Enclosing the natural occupation numbers of triplet NaP

NaP has a bond of 2.66 Å, with z pointing from Na to P. Ĥ is the Coulomb Hamiltonian of 6 electrons (20 more are frozen) in 9 orbitals: 7σ² 8σ² 3π² of Hartree–Fock (ROHF) in cc-pVTZ, and the 5 virtual combinations with the largest summed exchange integrals with them. Its rounded integrals define a finite-basis problem, not the continuum one. Energies are in mEh, with totals counted from E(ROHF) = −502.578 Eh. The spin-averaged Fock levels are 7σ −624 (89% on P), 8σ −243 (87% on P), 3π −88 (96% on P), 9σ 756, 4π 772 and 1δ 801. Percentages are uncertified weights of orbitals on atoms and, below, of vectors in excitations i → a of the ROHF determinant (only the largest are listed).

ψ is the lowest of 852 ³A₂ states (in C₂v), and n₁ ≥ … ≥ n₉ are the eigenvalues of its spin-summed one-electron density matrix. Given sharp floors L under its energy and β under the next level, bound them from the energies E and occupations of trial states φ: configuration interaction truncated by excitation rank. Bounds are rounded outwards. Widths are taken from the printed bounds; other table entries, intermediate steps and diagnostics use unrounded values.

As an exception, sums of occupations come from their rounded bounds. The margin (±) from Weyl's inequality is rounded up.

The second ³A₂ level (56% 8σ → 9σ), rounded down, is β = 545. A verified Cholesky factorization of Ĥ − β plus a rank-one term proves that only ψ lies below it (this step needs the whole matrix, and is not timed below). A converged Temple bound gives L ≈ −61.9504. By Eckart, the angle between φ and ψ has sin²θ ≤ (E − L)/(β − L). Half of any orbital's occupation is a probability, sin²α, and no measurement separates two states by more than their angle, so α moves by at most θ. By min–max this holds for each n_k.

CISD lies 1.7747 above L, so θ ≤ arcsin √(1.7747/606.950) ≈ 0.055. Its n₅ = 0.0127 has α = 0.0796, so ψ's lies between 2 sin²(0.0796 − θ) and 2 sin²(0.0796 + θ), in [0.001, 0.036]. Its n₂ = 1.9706 has α = 1.4492, so ψ's lies between 2 sin²(1.4492 − θ) and 2 sin²(1.4492 + θ), in [1.938, 1.991]. Weyl's inequality with the trace distance gives only n₅ = 0.0127 ± 0.109, which does not even prove it positive. The last column divides by the uncertified true n₅ = 0.0138.
φ | dimension | ms to find φ | E − L | θ ≤ | true θ (uncertified) | n₂ of φ | of ψ | n₅ of φ | of ψ | width/n₅
ROHF | 1 | <0.1 | 62.0 | 0.326 | 0.21 | 2 | [1.795, 2] | 0 | [0, 0.205] | 15
CIS | 15 | 0.3 | 48.1 | 0.286 | 0.18 | 1.9873 | [1.744, 2] | 0.0077 | [0, 0.232] | 17
CISD | 108 | 2 | 1.77 | 0.0541 | 0.027 | 1.9706 | [1.938, 1.991] | 0.0127 | [0.001, 0.036] | 2.5
CISDT | 398 | 14 | 0.436 | 0.0269 | 0.012 | 1.9687 | [1.954, 1.981] | 0.0135 | [0.006, 0.024] | 1.3
CISDTQ | 720 | 58 | 0.00599 | 0.00315 | 0.0012 | 1.9682 | [1.9665, 1.9698] | 0.0137 | [0.0127, 0.0149] | 0.16
CISDTQ5 | 840 | 90 | 0.000361 | 0.000771 | 0.00027 | 1.9682 | [1.96778, 1.96856] | 0.0138 | [0.01349, 0.01401] | 0.038

With CISDTQ5's θ ≤ 0.000771:
occupation | φ's natural orbital | in φ | α | in ψ
n₁ | 71% 8σ | 1.97628 | 1.46167 | [1.97594, 1.97661]
n₂ | 71% 7σ | 1.96817 | 1.44430 | [1.96778, 1.96856]
n₃, n₄ | 100% 3π | 0.99737 | 0.78408 | [0.9958, 0.9990]
n₅ | 100% 9σ | 0.01375 | 0.08302 | [0.01349, 0.01401]
n₆, n₇ | 100% 4π | 0.01228 | 0.07843 | [0.01203, 0.01253]
n₈, n₉ | 100% 1δ | 0.01126 | 0.07509 | [0.01102, 0.01149]

The weak occupations, from n₅ on, add up to [0.0595, 0.0621], while 6 less the others gives [0.0568, 0.0647]. Between 0.02 and 1.98, a common rule for choosing active orbitals, lie n₁ to n₄, and provably no others. Lowering L by 0.1 would widen n₅ to [0.0098, 0.0184], by 1 to [0.003, 0.031] and by 10 to [0, 0.088].

Varying Na–P, with new orbitals, CISDTQ5 gives:
Na–P | E − L | β − L | θ ≤ | n₂ of φ | of ψ | n₅ of φ | of ψ
2.30 Å | 0.000382 | 618 | 0.000787 | 1.9696 (7σ) | [1.96921, 1.96999] | 0.0130 (9σ) | [0.01274, 0.01326]
2.66 Å | 0.000361 | 607 | 0.000771 | 1.9682 (7σ) | [1.96778, 1.96856] | 0.0138 (9σ) | [0.01349, 0.01401]
3.10 Å | 0.000330 | 590 | 0.000748 | 1.9672 (7σ) | [1.96681, 1.96758] | 0.0146 (9σ) | [0.01433, 0.01485]
3.60 Å | 0.000304 | 572 | 0.000729 | 1.9668 (7σ) | [1.96645, 1.96721] | 0.0152 (9σ) | [0.01499, 0.01551]
4.30 Å | 0.000283 | 554 | 0.000716 | 1.9668 (7σ) | [1.96647, 1.96721] | 0.0158 (9σ) | [0.01550, 0.01602]

So n₅ rises at each step up to 3.60 Å.